Exactly solvable pieces for the spin-1 Heisenberg model on the rhombohedral lattice, J = (1, 1/4)

Spins 1 sit on the infinite rhombohedral lattice (triangular layers in ABC stacking). Its 3D cell has one site (A), and A(1,−1,0) is A shifted by (1,−1,0) cells. Each cell's six bonds form two symmetry classes:
class 1, J₁ = 1: A–A(1,−1,0), A–A(1,0,1), A–A(0,1,1) (in a layer, making sheets)
class 2, J₂ = 1/4: A–A(1,0,0), A–A(0,1,0), A–A(0,0,1) (between layers, making a connected net)
H = Σ J Sᵢ·Sⱼ counts each bond once, with ħ = 1. Bound the ground-state energy per site, e.

Decimal bounds are rounded outwards (lower ones down, upper ones up). Gaps and percentages come from the printed numbers.

Let cₖ be the mean of ⟨S·S⟩ over class k. The classes have 3 and 3 bonds per site, so e = 3c₁ + (3/4)c₂. An operator inequality on a small piece, averaged over its symmetry copies, constrains c₁ and c₂ in any state. Minimizing e under such constraints gives a lower bound. A piece's sites are numbered as listed, and a sum of spins shares its letter with its quantum number.

Single bonds allow −2 ≤ c₁, c₂ ≤ 1, so e ≥ −15/2, with the optimum c = (−2, −2).

Stars.
(a) On the six-arm star {A, A(1,−1,0), A(−1,1,0), A(1,0,1), A(−1,0,−1), A(0,1,1), A(0,−1,−1)}, K = S₂+…+S₇ and T = S₁+K give S₁·K = (1/2)T(T+1) − (1/2)K(K+1) − 1, with minimum −7 at (K, T) = (6, 5) (next −6 at (5, 4), then −5 at (4, 3)). Its six bonds of class 1 give 6c₁ ≥ −7, which the last optimum's −12 violates.
(b) On the twelve-arm star {A, A(1,0,0), A(−1,0,0), A(0,1,0), A(0,−1,0), A(0,0,1), A(0,0,−1), A(1,−1,0), A(−1,1,0), A(1,0,1), A(−1,0,−1), A(0,1,1), A(0,−1,−1)}, K = S₂+…+S₁₃ and T = S₁+K give S₁·K = (1/2)T(T+1) − (1/2)K(K+1) − 1, with minimum −13 at (K, T) = (12, 11) (next −12 at (11, 10), then −11 at (10, 9)). Its six class-1 and six class-2 bonds give 6c₁ + 6c₂ ≥ −13, which the last optimum's −24 violates.
By (a) and (b), e = (3/8)(6c₁) + (1/8)(6c₁ + 6c₂) ≥ −21/8 − 13/8 = −17/4, now at c = (−7/6, −1).

Simplices.
(c) On the triangle {A, A(1,−1,0), A(0,−1,−1)}, T = S₁+S₂+S₃ gives S₁·S₂ + S₁·S₃ + S₂·S₃ = (1/2)T(T+1) − 3, with minimum −3 at T = 0 (next −2 at 1, then 0 at 2). Its three bonds of class 1 give 3c₁ ≥ −3, which the last optimum's −7/2 violates.
(d) On the tetrahedron {A, A(1,0,0), A(0,1,0), A(0,0,−1)}, T = S₁+S₂+S₃+S₄ gives S₁·S₂ + S₁·S₃ + S₁·S₄ + S₂·S₃ + S₂·S₄ + S₃·S₄ = (1/2)T(T+1) − 4, with minimum −4 at T = 0 (next −3 at 1, then −1 at 2). Its bonds 2–3, 2–4, 3–4 (class 1) and 1–2, 1–3, 1–4 (class 2) give 3c₁ + 3c₂ ≥ −4, which the last optimum's −13/2 violates.
By (c) and (d), e = (3/4)(3c₁) + (1/4)(3c₁ + 3c₂) ≥ −9/4 − 1 = −13/4, now at c = (−1, −1/3).

Complete multipartite pieces gain nothing, as c = (−1, −1/3) still satisfies all 5 inequalities kept for these pieces, which aren't listed here.

Pieces with weighted inner bonds.
(e) On the 6-site piece {A, A(1,0,0), A(0,1,0), A(0,0,−1), A(1,−1,0), A(1,0,1)}, K = S₁+S₂, L = S₃+S₄, M = S₅+S₆, N = L+M and T = K+N give 3K·N + 3S₅·S₆ + 3S₃·S₄ + 4S₁·S₂ = (3/2)T(T+1) − (3/2)N(N+1) + (3/2)M(M+1) + (3/2)L(L+1) + (1/2)K(K+1) − 20, with minimum −20 at (K, L, M, N, T) = (0, 0, 0, 0, 0), (2, 1, 1, 2, 0), (2, 1, 2, 3, 1) and (2, 2, 2, 4, 2) (next −19 at (1, 0, 1, 1, 0) and (1, 1, 1, 2, 1)), up to swapping like groups of sites. Its six class-1 and five class-2 bonds, counted with their weights, give 18c₁ + 16c₂ ≥ −20, which the last optimum's −70/3 violates.
(f) On the three-triangle windmill {A, A(1,−1,0), A(1,0,1), A(−1,1,0), A(0,1,1), A(−1,0,−1), A(0,−1,−1)}, K = S₂+S₃, L = S₄+S₅, M = S₆+S₇, N = K+L+M and T = S₁+N give 2S₁·N + S₆·S₇ + S₄·S₅ + S₂·S₃ = T(T+1) − N(N+1) + (1/2)M(M+1) + (1/2)L(L+1) + (1/2)K(K+1) − 8, with minimum −11 at (K, L, M, N, T) = (1, 1, 1, 3, 2), (1, 1, 2, 4, 3), (1, 2, 2, 5, 4) and (2, 2, 2, 6, 5) (next −10), up to swapping like groups of sites. Its nine bonds of class 1, counted with their weights, give 15c₁ ≥ −11, which the last optimum's −15 violates.
By (e) and (f), e = (3/64)(18c₁ + 16c₂) + (23/160)(15c₁) ≥ −15/16 − 253/160 = −403/160, now at c = (−11/15, −17/40).

Trial states give upper bounds.
Point the spins in a plane, and turn them by 30°, 150° and 105° per cell along the three axes. Then c₁ = (1/3)cos 105° + (1/3)cos 120° + (1/3)cos 135° and c₂ = (1/3)cos 30° + (1/3)cos 105° + (1/3)cos 150°, so e ≤ −1.5306.
Put A up, reversing with each step along the second or third axis. Then 2 of 3 and 2 of 3 bonds are antiparallel, so c = (−1/3, −1/3) and e ≤ −5/4 = −1.25.
On each antiparallel bond of class 1, with i up and j down, now apply exp(−2iθ SˣᵢSʸⱼ), and write s = sin θ, u = cos θ. These gates commute, and a partner of spin S shortens a site's mean spin by u^(2S). Summing 2S over a site's partners gives m = 8. With g = uᵐ⁻¹, a gated bond's ⟨S·S⟩ is multiplied by gᵢgⱼ + s(gᵢ + gⱼ), and any other's by u^(2S) for each partner that its ends don't share:
  c₁ = (1/3)u⁸ − (2/3)u¹⁴ − (4/3)su⁷
  c₂ = −(1/3)u¹⁶
At s = 0.15, c ≈ (−0.44885, −0.27785) and e ≤ −1.5549.
Or isolate the braced square {A, A(1,0,1), A(1,−1,0), A(0,1,1)}, repeated by (1,1,1), (1,−1,1) and (1,−1,−1). Rotation-averaged ground states make all other bonds vanish. On {A, A(1,0,1), A(1,−1,0), A(0,1,1)}, K = S₃+S₄ and T = S₁+S₂+K give S₁·S₂ + S₁·K + S₂·K = (1/2)T(T+1) − (1/2)K(K+1) − 2, with minimum −5 at (K, T) = (2, 0). So e ≤ (−5)/4 = −5/4 = −1.25.

Each row keeps the pieces above it, except in the last column. Gaps run from the exact fractions above to the −1.5549 of the gated state, relative to its magnitude.
pieces added | inequalities kept for these pieces (the strongest for each left side) | e ≥ | gap | e ≥ from these and single bonds
single bonds | 4 | −7.5000 | 382% | −7.5000
stars | 7 | −4.2500 | 173% | −4.2500
simplices | 3 | −3.2500 | 109% | −3.2500
complete multipartite pieces | 5 | −3.2500 | 109% | −5.2500
pieces with weighted inner bonds | 96 | −2.5188 | 62% | −2.5188
The last column also rests on:
  4c₁ ≥ −6, from equal weights on the square {A, A(1,−1,0), A(1,0,1), A(0,−1,−1)} (opposite corners first)
  4c₁ + 2c₂ ≥ −8, from equal weights on the complete bipartite graph of 2 + 3 sites {A, A(1,−1,0), A(1,0,0), A(1,0,1), A(0,−1,−1)}
  for complete multipartite pieces, e = (3/8)(4c₁) + (3/8)(4c₁ + 2c₂) ≥ −9/4 − 3 = −21/4
Of the inequalities kept in all rows together, 103 aren't printed above, as no bound in the table needs them.

So −2.5188 ≤ e ≤ −1.5549. The gated state leaves slack 7.4751 in (e) and 4.2673 in (f). Multiplied by 3/64 and 23/160, that is 36% and 64% of the gap of 0.9639. With e ≤ −1.5549, single bonds and the lettered inequalities force −0.734 ≤ c₁ ≤ −0.286; −0.928 ≤ c₂ ≤ 0.861.

Varying J₂ alone also uses:
  6c₁ + 12c₂ ≥ −10, from weights 2 (1–2, 1–3, 1–4, 1–5, 1–6, 1–7) and 1 (2–3, 2–4, 3–4, 5–6, 5–7, 6–7) on the 7-site piece {A, A(1,0,0), A(0,1,0), A(0,0,−1), A(−1,0,0), A(0,−1,0), A(0,0,1)}
The bound is then a broken line:
J₂ | optimal c | e ≥
0 to 8/9 | (−11/15, −17/40) | −11/5 − (51/40)J₂
8/9 to 2 | (−2/3, −1/2) | −2 − (3/2)J₂